The order of the low levels of two electrons on three charges 3/2 (isosceles triangle with apex angle 90°, R = 2 bohr)

Two electrons move in the continuum around fixed point charges: X(1) and X(3) are each a distance R from X(2), at an angle of 90°, where R = 2. In atomic units Ĥ = h₁ + h₂ + 1/r₁₂, with h = −∇²/2 − (3/2)/r_X(1) − (3/2)/r_X(2) − (3/2)/r_X(3). Energies omit the Coulomb energy among the centres, 2·(9/4)/2 + (9/4)/2.828 ≈ 3.05. The point group is C2v, with X(1) at (0, 1.41, −0.47), X(2) at (0, 0, 0.94) and X(3) at (0, −1.41, −0.47). Levels are numbered 1¹A₁, 2¹A₁, … in each sector. How much of their order can be proved?

Bounds are rounded outwards (lower ones down, upper ones up). Gaps come from the printed numbers.

The states of h below −0.516 are counted by the eigenvalues above 1 of its Birman–Schwinger kernel. Expanding that in 1518 Sturmians, with a bound on the rest, shows that eigenvalue number 29 is at most 0.965, so there are only 28: 12×a₁ + 7×b₂ + 6×b₁ + 3×a₂. Gaussian orbitals |i⟩ approximate those, and 2×b₁ + 5×a₁ + 3×b₂ + a₂ more allow for correlation. Bounds on their residuals prove h ≥ Σ eᵢ|i⟩⟨i| − 0.516(1 − P), where P projects on all 39. These are the main ones used below, with their radius about the centre of charge, their mean inverse distance from each kind of centre (which shows where they sit) and their e:

orbital | √⟨r²⟩ | ⟨1/r_X(1)⟩ | ⟨1/r_X(2)⟩ | e
1a₁ | 1.35 | 0.70 | 1.16 | −2.8046
1b₂ | 1.75 | 1.00 | 0.52 | −2.3085
2a₁ | 1.69 | 0.76 | 1.05 | −2.1260
1b₁ | 2.10 | 0.47 | 0.56 | −1.4781
3a₁ | 2.4 | 0.54 | 0.50 | −1.3201
4a₁ | 2.9 | 0.42 | 0.41 | −1.1588

Without repulsion a configuration has its bare energy, the sum of its e. A state with an electron outside P is only known to lie above −2.8046 − 0.516 = −3.3206, a ceiling on every bound from these orbitals. Bazley's projection restores part of the repulsion: by Cauchy–Schwarz, 1/r₁₂ is at least the operator that is (Q r₁₂ Q)⁻¹ on a set Q of configurations and 0 elsewhere, so that replacement lowers every level. Here Q holds all 1521 products, and the true Ĥ in the same space gives upper bounds (35 s). Each gap is relative to the level's distance below the one-electron ion at −2.802.

level | leading configuration (uncertified) | its bare energy | lower | upper | gap
1¹A₁ | (1a₁)² 91% | −2.8046 − 2.8046 = −5.6092 | −4.957 | −4.934 | 1.1%
1³B₂ | 1a₁ 1b₂ 98% | −2.8046 − 2.3085 = −5.1131 | −4.676 | −4.668 | 0.43%
1¹B₂ | 1a₁ 1b₂ 90% | −2.8046 − 2.3085 = −5.1131 | −4.481 | −4.456 | 1.5%
1³A₁ | 1a₁ 2a₁ 99% | −2.8046 − 2.1260 = −4.9306 | −4.455 | −4.443 | 0.73%
2¹A₁ | 1a₁ 2a₁ 57% | −2.8046 − 2.1260 = −4.9306 | −4.283 | −4.253 | 2.1%
2³B₂ | 1b₂ 2a₁ 98% | −2.3085 − 2.1260 = −4.4345 | −4.020 | −4.010 | 0.83%
3¹A₁ | (1b₂)² 49% | −2.3085 − 2.3085 = −4.6170 | −3.964 | −3.916 | 4.3%
1³B₁ | 1a₁ 1b₁ 96% | −2.8046 − 1.4781 = −4.2827 | −3.845 | −3.835 | 0.97%
1¹B₁ | 1a₁ 1b₁ 92% | −2.8046 − 1.4781 = −4.2827 | −3.782 | −3.763 | 2.0%
2¹B₂ | 1b₂ 2a₁ 72% | −2.3085 − 2.1260 = −4.4345 | −3.777 | −3.738 | 4.2%
2³A₁ | 1a₁ 3a₁ 94% | −2.8046 − 1.3201 = −4.1247 | −3.711 | −3.700 | 1.2%
4¹A₁ | 1a₁ 3a₁ 65% | −2.8046 − 1.3201 = −4.1247 | −3.662 | −3.630 | 3.9%
5¹A₁ | (2a₁)² 42% | −2.1260 − 2.1260 = −4.2520 | −3.638 | −3.607 | 3.9%
3³A₁ | 1a₁ 4a₁ 93% | −2.8046 − 1.1588 = −3.9634 | −3.617 | −3.609 | 0.99%

The same calculation puts every other level at −3.592 or above, so exactly 8·1 + 6·3 = 26 states lie lower, counting each level's spin and spatial degeneracy. The proved order is 1¹A₁ < 1³B₂ < 1¹B₂ < 1³A₁ < 2¹A₁ < 2³B₂ < 3¹A₁ < 1³B₁ < {1¹B₁, 2¹B₂} < 2³A₁ < {4¹A₁, 5¹A₁, 3³A₁}, with chains of overlapping enclosures in braces. Within braces, 4¹A₁ lies below 3³A₁. Repulsion puts 1³B₁ below 2¹B₂, although 1a₁ 1b₁ starts 0.1518 above 1b₂ 2a₁.

Separate Temple–Lehmann bounds with correlated Gaussians narrow 1¹A₁ to [−4.9370504, −4.9370310], 1³B₂ to [−4.6694035, −4.6693906], 1¹B₂ to [−4.4594209, −4.4593983], 2¹A₁ to [−4.25695, −4.25683] and 3¹A₁ to [−3.92387, −3.92342].

Where one configuration makes up at least half of both a triplet and a singlet of the same symmetry, the best of these enclosures test Hund's rule. The means are those of the pure configuration in each spin:

configuration | levels | ⟨r₁₂⟩ | ⟨1/r₁₂⟩ | singlet − triplet | lower level
1a₁ 1b₂ | 1³B₂, 1¹B₂ | 2.46, 1.73 | 0.457, 0.766 | [0.2099697, 0.2100052] | triplet
1a₁ 2a₁ | 1³A₁, 2¹A₁ | 2.26, 1.68 | 0.498, 0.870 | [0.18605, 0.19817] | triplet
1b₂ 2a₁ | 2³B₂, 2¹B₂ | 2.64, 1.86 | 0.428, 0.772 | [0.233, 0.282] | triplet
1a₁ 1b₁ | 1³B₁, 1¹B₁ | 2.45, 2.17 | 0.472, 0.588 | [0.053, 0.082] | triplet
1a₁ 3a₁ | 2³A₁, 4¹A₁ | 2.58, 2.44 | 0.453, 0.555 | [0.038, 0.081] | triplet